Proving Temple's hypothesis for ¹Σg⁺, ³Σu⁺ and ¹Σu⁺ in Li₂He⁶⁺ (line, R = 1.5 bohr)

Two electrons move in the continuum around fixed nuclei: Li(1), He and Li(2) lie on a line in that order, with spacing R, where R = 1.5. In atomic units Ĥ = h₁ + h₂ + 1/r₁₂, with h = −∇²/2 − 3/r_Li(1) − 2/r_He − 3/r_Li(2). Energies omit the nuclear repulsion, 2·6/1.5 + 9/3 = 11. The point group is D∞h, of whose rotations about the z axis only multiples of 45° are used to sort the states. In each of the sectors ¹Σg⁺ (totally symmetric), ³Σu⁺ (transforming like z) and ¹Σu⁺, the levels are E₀ ≤ E₁ ≤ …, with each multiplet counted once. How much repulsion must a bound on E₁ keep for Temple's inequality to bound E₀?

Bounds are rounded outwards (lower ones and ρ down, upper ones up). Gaps and widths come from the printed numbers, and the gaps are rounded up.

For a normalized ψ of K symmetrized correlated Gaussians, λ = ⟨Ĥ⟩ is an upper bound and r = (Ĥ − λ)ψ is the residual. If λ < ρ ≤ E₁, then (Ĥ − E₀)(Ĥ − ρ) ≥ 0, which gives Temple's E₀ ≥ λ − ‖r‖²/(ρ − λ). Even with half its kinetic energy, h is certified to stay above −14. So with T the electrons' kinetic energy and any s > 0, Ĥ + c ≥ (T + s)/2 for c = 28 + s/2. Dividing the product by Ĥ + c discounts the residual's short wavelengths, and gives the weighted bound E₀ ≥ λ − μ(ρ + c)/(ρ − λ) for a certified μ ≥ 2⟨r|(T + s)⁻¹|r⟩. Both norms are rounded up far enough to cover the rounding of λ.

The states of h below −2.2 are counted by the eigenvalues above 1 of its Birman–Schwinger kernel. Expanding that in 1518 Sturmians, with a bound on the rest, shows that eigenvalue number 16 is at most 0.953, so there are only 15: 4×σg + 3×σu + 2×πu + πg + δg. Gaussian orbitals |i⟩ approximate those, and 2×πu + 2×σu + πg + 2×σg more, marked °, allow for correlation. Bounds on their residuals prove h ≥ Σ eᵢ|i⟩⟨i| − 2.2(1 − P), where P projects on all 25. These are the main ones used below, with their radius about the centre of charge, their mean inverse distance from each kind of centre (which shows where they sit) and their e:

orbital | √⟨r²⟩ | ⟨1/r_Li(1)⟩ | ⟨1/r_He⟩ | e
1σg | 1.46 | 1.52 | 0.88 | −6.970
1σu | 1.55 | 1.66 | 0.70 | −6.863
2σg | 0.970 | 0.87 | 2.03 | −5.621
2σu | 1.5 | 0.82 | 0.92 | −3.173
3σg | 2.0 | 0.54 | 0.73 | −3.000
3σu | 2.5 | 0.60 | 0.45 | −2.687
4σu° | 2.1 | 0.82 | 0.77 | −1.457
5σg° | 1.7 | 1.14 | 1.47 | −1.369
5σu° | 2.3 | 1.33 | 0.53 | −0.966

Without repulsion a configuration has its bare energy, the sum of its e. A state with an electron outside P is only known to lie above −6.970 − 2.2 = −9.170, a ceiling on every bound from these orbitals. Bazley's projection restores part of the repulsion: by Cauchy–Schwarz, 1/r₁₂ is at least the operator that is (Q r₁₂ Q)⁻¹ on a set Q of configurations and 0 elsewhere, so that replacement lowers every level. A bound is set either by an eigenvalue of the matrix inside Q or by something left outside. Q starts from the lowest two configurations. Each later step adds the lowest one outside if that holds the bound down, and otherwise the one that gains most at that step. The first few give a certificate: with their bare energies D on a diagonal and a rounded matrix M ≥ Q r₁₂ Q, completing squares in D + M⁻¹ − x leaves as many negative ones as there are eigenvalues below x. That is done with the exact M⁻¹ and shown rounded, without terms under 0.0005, and rounding M and x can leave it a little below the table's row for the same configurations. The conclusions use each table's last row, and not these short certificates. Each table also shows how far below λ the two bounds on E₀ fall with that ρ, rounded up.

¹Σg⁺ has 6·7/2 (σg⊗σg) + 5·6/2 (σu⊗σu) + 4·5/2 (πu⊗πu) + 2·3/2 (πg⊗πg) + 1·2/2 (δg⊗δg) = 50 configurations. With K = 256 (79 s), λ = −13.4663207, ‖r‖² = 0.315, s = 5, c = 30.5 and μ = 1.36×10⁻⁶.

added to Q | its bare energy | ρ set by | ρ | ρ − λ | Temple gap | weighted gap
nothing |  | (1σu)² | −13.726 | −0.2596793 | no bound | no bound
(1σg)² | −6.970 − 6.970 = −13.940 | Q's matrix | −13.375 | 0.0913207 | 3.45 | 0.0002551
(1σu)² | −6.863 − 6.863 = −13.726 | Q's matrix | −12.593 | 0.8733207 | 0.361 | 0.0000279
(2σg)² | −5.621 − 5.621 = −11.242 | 1σg 2σg | −12.591 | 0.8753207 | 0.360 | 0.0000279
1σg 2σg | −6.970 − 5.621 = −12.591 | Q's matrix | −12.573 | 0.8933207 | 0.353 | 0.0000273
1σu 3σu | −6.863 − 2.687 = −9.550 | Q's matrix | −12.564 | 0.9023207 | 0.350 | 0.0000271
1σg 3σg | −6.970 − 3.000 = −9.970 | Q's matrix | −12.551 | 0.9153207 | 0.345 | 0.0000267
all 50 |  | Q's matrix | −12.469 | 0.9973207 | 0.316 | 0.0000246

In this order it takes one configuration to lift ρ above λ. For the first three, with x = −12.574:

rows of M | rows of M⁻¹, to four decimals | diagonal of D + M⁻¹ − x
1.769  −0.991  −0.080 | 0.8240  0.4528  0.1122 | −0.5420
−0.991  1.841  −0.151 | 0.4528  0.7976  0.1309 | −0.3544
−0.080  −0.151  1.197 | 0.1122  0.1309  0.8594 | 2.1914

The quadratic form is about 2.191(v₃ + 0.051v₁ + 0.060v₂)² − 0.548(v₁ − 0.814v₂)² + 0.0011v₂². Outside Q nothing is below 1σg 2σg at −12.591, so E₁ ≥ −12.591.

³Σu⁺ has 6·5 (σg⊗σu) + 4·2 (πu⊗πg) = 38 configurations. With K = 128 (22 s), λ = −13.4571586, ‖r‖² = 0.443, s = 5, c = 30.5 and μ = 3.73×10⁻⁶.

added to Q | its bare energy | ρ set by | ρ | ρ − λ | Temple gap | weighted gap
nothing |  | 1σu 2σg | −12.484 | 0.9731586 | 0.456 | 0.0000691
1σg 1σu | −6.970 − 6.863 = −13.833 | 1σu 2σg | −12.484 | 0.9731586 | 0.456 | 0.0000691
1σu 2σg | −6.863 − 5.621 = −12.484 | Q's matrix | −11.909 | 1.5481586 | 0.287 | 0.0000448
2σg 2σu | −5.621 − 3.173 = −8.794 | Q's matrix | −11.890 | 1.5671586 | 0.283 | 0.0000443
1σg 2σu | −6.970 − 3.173 = −10.143 | Q's matrix | −11.879 | 1.5781586 | 0.281 | 0.0000441
2σg 4σu° | −5.621 − 1.457 = −7.078 | Q's matrix | −11.875 | 1.5821586 | 0.280 | 0.0000440
2σg 3σu | −5.621 − 2.687 = −8.308 | Q's matrix | −11.872 | 1.5851586 | 0.280 | 0.0000439
all 38 |  | Q's matrix | −11.861 | 1.5961586 | 0.278 | 0.0000436

Dropping the repulsion already gives ρ > λ. For the first three, with x = −11.892:

rows of M | rows of M⁻¹, to four decimals | diagonal of D + M⁻¹ − x
2.801  −0.471  −0.005 | 0.3738  0.0995  0.0199 | −1.5672
−0.471  1.837  −0.340 | 0.0995  0.5907  0.1124 | −0.0013
−0.005  −0.340  1.791 | 0.0199  0.1124  0.5797 | 3.6777

The quadratic form is about 3.678(v₃ + 0.005v₁ + 0.031v₂)² − 1.567(v₁ − 0.063v₂)² + 0.0015v₂². Outside Q nothing is below 1σg 2σu at −10.143, so E₁ ≥ −11.892, against the table's −11.890.

¹Σu⁺ has 6·5 (σg⊗σu) + 4·2 (πu⊗πg) = 38 configurations. With K = 256 (80 s), λ = −12.4003827, ‖r‖² = 0.315, s = 5, c = 30.5 and μ = 2.97×10⁻⁶.

added to Q | its bare energy | ρ set by | ρ | ρ − λ | Temple gap | weighted gap
nothing |  | 1σu 2σg | −12.484 | −0.0836173 | no bound | no bound
1σg 1σu | −6.970 − 6.863 = −13.833 | 1σu 2σg | −12.484 | −0.0836173 | no bound | no bound
1σu 2σg | −6.863 − 5.621 = −12.484 | Q's matrix | −11.712 | 0.6883827 | 0.458 | 0.0000811
1σg 2σu | −6.970 − 3.173 = −10.143 | Q's matrix | −11.667 | 0.7333827 | 0.430 | 0.0000763
1σg 4σu° | −6.970 − 1.457 = −8.427 | Q's matrix | −11.657 | 0.7433827 | 0.424 | 0.0000753
1σu 5σg° | −6.863 − 1.369 = −8.232 | Q's matrix | −11.649 | 0.7513827 | 0.420 | 0.0000746
1σg 5σu° | −6.970 − 0.966 = −7.936 | Q's matrix | −11.643 | 0.7573827 | 0.416 | 0.0000740
all 38 |  | Q's matrix | −11.594 | 0.8063827 | 0.391 | 0.0000697

In this order it takes two configurations to lift ρ above λ. For the first three, with x = −11.669:

rows of M | rows of M⁻¹, to four decimals | diagonal of D + M⁻¹ − x
0.818  −0.288  0.018 | 1.3135  0.2616  0.0514 | −0.8505
−0.288  1.535  −0.452 | 0.2616  0.7544  0.1828 | −0.0606
0.018  −0.452  1.840 | 0.0514  0.1828  0.5879 | 2.1139

The quadratic form is about 2.114(v₃ + 0.024v₁ + 0.086v₂)² − 0.852(v₁ − 0.302v₂)² + 0.0012v₂². Outside Q nothing is below 1σu 3σg at −9.863, so E₁ ≥ −11.669, against the table's −11.667.

Below, E₀ is enclosed by λ and the smallest gap. Separate Ritz calculations bound E₁ from above. The width of E₀'s enclosure is given relative to the ionization energy (the ion's ground energy, from a separate trial function, less this level's upper bound: −6.968 + 13.466 = 6.498 for ¹Σg⁺, −6.968 + 13.457 = 6.489 for ³Σu⁺, −6.968 + 12.400 = 5.432 for ¹Σu⁺).

sector | leading configurations of E₀ → E₁ (uncertified) | E₀ | width | E₁ | E₁ − E₀
¹Σg⁺ | (1σg)² (59%) → (1σu)² (43%) | [−13.4663453, −13.4663207] | 0.00038% | [−12.469, −12.370] | [0.997, 1.097]
³Σu⁺ | 1σg 1σu (over 99%) → 1σu 2σg (99%) | [−13.4572022, −13.4571586] | 0.00067% | [−11.861, −11.846] | [1.596, 1.612]
¹Σu⁺ | 1σg 1σu (78%) → 1σu 2σg (77%) | [−12.4004524, −12.4003827] | 0.0013% | [−11.594, −11.461] | [0.806, 0.940]

The lowest triplet is ³Σu⁺, as the same methods give ³Σg⁺ ≥ −11.953, ³Πu ≥ −10.060, ³Πg ≥ −9.970 and at least −9.170 in every other sector.